The equation of state of the attractive Hubbard model on the chain

Spin-½ electrons move on an infinite one-dimensional lattice. The bonds are j–(j+1). Each site has two bonds.

  H = −Σ_bonds t T_ij + Σ_sites U d_i,

with T_ij = Σ_σ (c†_iσ c_jσ + h.c.), n_i = n_i↑ + n_i↓ and d_i = n_i↑ n_i↓. Here t = 1 and U = −3. Let e(n) be the ground-state energy per site at n electrons per site. What do bounds on it prove about the chemical potential, the charge gap at n = 1 and phase separation?

Bounds are rounded outwards (lower ones down, upper ones up), and the lines' intercepts down; a tiny safety margin can shift even round values. Percentages come from the printed numbers.

Lower bounds come from Anderson's argument. In a symmetry-averaged state equivalent terms have equal means, so one cell of H − μ Σ n_i has the same mean as any cluster operator h with the same total coefficient for each type of term. That mean is at least the lowest level of h over all particle numbers. The coefficients are optimized on the sites 0 1 2 3, and then on 0 1 2 3 4 5 6 7, there with T_ij and S_i·S_j allowed on further pairs (S_i the spin at i), in 7 s a point. Upper bounds are from matrix-product states of bond dimension up to 56. The gap between the two is given relative to the energy that the upper bound gains over uncorrelated sites, filled at random so as to minimize just the on-site terms.

At n = 1, with sites numbered from 1 as listed, the coefficients on four sites, at μ = −1.32, round to
  h = −0.5(T_12 + T_34)/2 − 0.5 T_23 − 0.31(d_1 + d_4)/2 − 2.69(d_2 + d_3)/2 + 0.06(n_1 + n_4)/2 + 1.26(n_2 + n_3)/2.
With 0, 1, 2, … electrons the lowest levels are about 0.00, −0.17, −0.77, −0.83, −0.995, −0.93, −0.962, −0.44, −0.36. The proved minimum gives e ≥ −0.9946 − 1.32 = −2.3146. A separate certificate, not shown, has less rounded coefficients, and its own minimum over all particle numbers gives −2.3145.

The table's other lower bounds, including all those on 8 sites, come from separate certificates that are not shown. Unless stated otherwise, what follows uses the better lower bound in each row. Each certificate holds at every density, as a line of slope μ below e(n).
n | lower bound, 4 sites | lower bound, 8 sites | upper bound | uncorrelated sites | gap | the better bound's line
1/5 | −0.5193 | −0.5015 | −0.4984 | −0.3000 | 1.6% | −0.0001 − 2.507n
1/4 | −0.6491 | −0.6268 | −0.6218 | −0.3750 | 2.0% | −0.0051 − 2.487n
1/3 | −0.8654 | −0.8311 | −0.8252 | −0.5000 | 1.8% | −0.0165 − 2.444n
1/2 | −1.2979 | −1.2330 | −1.2191 | −0.7500 | 3.0% | −0.0555 − 2.355n
2/3 | −1.6610 | −1.6018 | −1.5855 | −1.0000 | 2.8% | −0.1698 − 2.148n
3/4 | −1.8344 | −1.7765 | −1.7546 | −1.1250 | 3.5% | −0.308 − 1.958n
4/5 | −1.9359 | −1.8712 | −1.8507 | −1.2000 | 3.2% | −0.3904 − 1.851n
1 | −2.3145 | −2.2150 | −2.1899 | −1.5000 | 3.6% | −0.747 − 1.468n
5/4 | −2.5844 | −2.5265 | −2.5046 | −1.8750 | 3.5% | −1.2128 − 1.051n
Exactly, e(0) = 0 and e(2) = −3.

Since e is convex, its slopes on either side of n lie between those of any chords to a lower and a higher density. The best chords give:
  n = 1/5: μ ≥ (−0.5015 − 0)/0.2 ≥ −2.51 and μ ≤ (−0.8252 + 0.5015)/(2/15) ≤ −2.42
  n = 1/4: μ ≥ (−0.6268 − 0)/0.25 ≥ −2.51 and μ ≤ (−0.8252 + 0.6268)/(1/12) ≤ −2.38
  n = 1/3: μ ≥ (−0.8311 − 0)/(1/3) ≥ −2.50 and μ ≤ (−1.2191 + 0.8311)/(1/6) ≤ −2.32
  n = 1/2: μ ≥ (−1.2330 + 0.6218)/0.25 ≥ −2.45 and μ ≤ (−1.5855 + 1.2330)/(1/6) ≤ −2.11
  n = 2/3: μ ≥ (−1.6018 + 1.2191)/(1/6) ≥ −2.30 and μ ≤ (−1.8507 + 1.6018)/(2/15) ≤ −1.86
  n = 3/4: μ ≥ (−1.7765 + 1.2191)/0.25 ≥ −2.23 and μ ≤ (−2.1899 + 1.7765)/0.25 ≤ −1.65
  n = 4/5: μ ≥ (−1.8712 + 1.5855)/(2/15) ≥ −2.15 and μ ≤ (−2.1899 + 1.8712)/0.2 ≤ −1.59
  n = 1: μ ≥ (−2.2150 + 1.8507)/0.2 ≥ −1.83 and μ ≤ (−2.5046 + 2.2150)/0.25 ≤ −1.15
  n = 5/4: μ ≥ (−2.5265 + 2.1899)/0.25 ≥ −1.35 and μ ≤ (−3 + 2.5265)/0.75 ≤ −0.63
The charge gap at n = 1, the jump of the slope, is at most −1.15 + 1.83 = 0.68. Chords cannot show that it is positive.

If two densities coexist, e is linear between them. That rules out these pairs, and any that enclose them:
  0 and 1/2: mixed with weights 1/2 and 1/2, they have energy at least −0.6165, but e(1/4) ≤ −0.6218;
  1/3 and 2/3: mixed with weights 1/2 and 1/2, they have energy at least −1.2165, but e(1/2) ≤ −1.2191;
  2/3 and 1: mixed with weights 3/5 and 2/5, they have energy at least −1.8471, but e(4/5) ≤ −1.8507;
  4/5 and 5/4: mixed with weights 5/9 and 4/9, they have energy at least −2.1625, but e(1) ≤ −2.1899;
  1 and 2: mixed with weights 3/4 and 1/4, they have energy at least −2.4113, but e(5/4) ≤ −2.5046.

At a given μ the density minimizes e − μn. A line a + sn and a trial value Φ of e − μn then require a + (s − μ)n ≤ Φ.
  At μ = −2.2 the state with n = 1/2 reaches −0.1191, so n ≥ (−0.1191 + 0.0165)/(−2.444 + 2.2) ≥ 0.42 and n ≤ (−0.1191 + 0.3904)/(−1.851 + 2.2) ≤ 0.78.
  At μ = −1.9 the state with n = 4/5 reaches −0.3307, so n ≥ (−0.3307 + 0.1698)/(−2.148 + 1.9) ≥ 0.64 and n ≤ (−0.3307 + 0.7470)/(−1.468 + 1.9) ≤ 0.97.
  At μ = −1.6 the state with n = 1 reaches −0.5899, so n ≥ (−0.5899 + 0.3904)/(−1.851 + 1.6) ≥ 0.79 and n ≤ (−0.5899 + 1.2128)/(−1.051 + 1.6) ≤ 1.14.
  At μ = −1.3 the state with n = 1 reaches −0.8899, so n ≥ (−0.8899 + 0.3904)/(−1.851 + 1.3) ≥ 0.90 and n ≤ (−0.8899 + 1.2128)/(−1.051 + 1.3) ≤ 1.30.